Random pinning in a harmonic triangular lattice: the zero-point energy

Atoms of mass 1 on the infinite triangular lattice have one displacement x each. A site has 6 neighbours. A bond costs ½K(x_i − x_j)², with K = 1, and each site has a tether 2x². Independently, with probability 1/3, each tether is removed.
Bound the quantum ground-state energy per atom, e, with ħ = 1.

Bounds and ranges, including those in percent, are rounded outwards (lower ends down, upper ends up). Gaps and other percentages come from the printed bounds.

Let ξ = 1 or 0 be the factor on a tether's stiffness, so that ξ_k = ⟨ξᵏ⟩ = 2/3 for every k ≥ 1. With D the force-constant matrix in mass-weighted coordinates, e = ½ tr √D per atom. This is 1.567270 to 1.567271 if every ξ = 1, and 1.185221 to 1.185242 if every ξ = 0. It is jointly concave in the ξ's and, as a trace norm, jointly convex in their square roots. By Jensen's inequality, the uniform crystal with ξ = 2/3 gives e ≤ 1.4541, and that with ξ = 4/9 = ⟨√ξ⟩² gives e ≥ 1.3725. Raising one ξ lowers D^(−1/2), and with it the slope of e in any other, so e is also concave in the probability. Two pure domains thus give e ≥ 2/3 × 1.567270 + 1/3 × 1.185221 ≥ 1.4399.

At most μ₀ = 1 mode per atom can have ω > 0. The moments μ_k = tr Dᵏ per atom are sums over closed walks on the atoms. Staying has the weight (6 + 4ξ)/m, and stepping along a bond −K/m. Using one tether j times brings a factor ξ_j:
μ₁ = 6 + 4ξ₁ = 26/3
μ₂ = 42 + 48ξ₁ + 16ξ₂ = 254/3
μ₃ = 312 + 504ξ₁ + 288ξ₂ + 64ξ₃ = 2648/3
μ₄ = 2394 + 4992ξ₁ + 3840ξ₂ + 192ξ₁² + 1536ξ₃ + 256ξ₄ = 9562

Now 2e sums ω over the modes, and μ_k sums ω²ᵏ. By Hölder's inequality, e ≤ ½√(μ₀μ₁) ≤ 1.4720 and e ≥ ½√(μ₁³/μ₂) ≥ 1.3864. Polynomials that are nonnegative for ω ≥ 0 and have no odd power beyond ω, summed over the modes, do better:
(ω − 3)⁴(ω² + 12ω + 45) = ω⁶ − 45ω⁴ + 1215ω² − 3888ω + 3645 ≥ 0, so 7776e ≤ 3645μ₀ + 1215μ₁ − 45μ₂ + μ₃, or e ≤ 1.4465.
ω(ω − 3)⁴(ω³ + 12ω² + 52.2ω + 86.4) = ω⁸ − 37.8ω⁶ + 567ω⁴ − 5103ω² + 6998.4ω ≥ 0, so 13996.8e ≥ 5103μ₁ − 567μ₂ + 37.8μ₃ − μ₄, or e ≥ 1.4305.

Such polynomials with n double roots need the moments up to μ_2n, and the best roots are Gauss nodes. The moments are exact, from an expansion in the fluctuations of ξ with the listed number of terms.
n | μ_2n/μ_(2n−1) | terms | e ≥ | e ≤ | gap/upper bound | seconds from n − 1 to n
2 | 10.8 | 32 | 1.4348 | 1.4445 | 0.67% | 0.005
3 | 11.3 | 116 | 1.44114 | 1.44286 | 0.12% | 0.005
4 | 11.6 | 398 | 1.44232 | 1.44268 | 0.025% | 0.01
5 | 11.7 | 1310 | 1.442570 | 1.442650 | 0.0055% | 0.02
6 | 11.8 | 4235 | 1.442626 | 1.442645 | 0.0013% | 0.05
7 | 11.9 | 13442 | 1.442639 | 1.442644 | 0.00035% | 0.2
In all, 1.442639 ≤ e ≤ 1.442644.

The random mixture lies 0.188% to 0.190% above two pure domains. At other probabilities, with n = 11:
probability | μ₁ | μ₂ | e ≥ | e ≤ | excess over domains
0.1 | 9.6 | 99.6 | 1.530058 | 1.530059 | 0.064% to 0.066%
0.25 | 9 | 90 | 1.473965 | 1.473966 | 0.149% to 0.151%
0.5 | 8 | 74 | 1.379601 | 1.379602 | 0.243% to 0.244%
0.75 | 7 | 58 | 1.283759 | 1.283766 | 0.234% to 0.237%
0.9 | 6.4 | 48.4 | 1.225124 | 1.225179 | 0.137% to 0.144%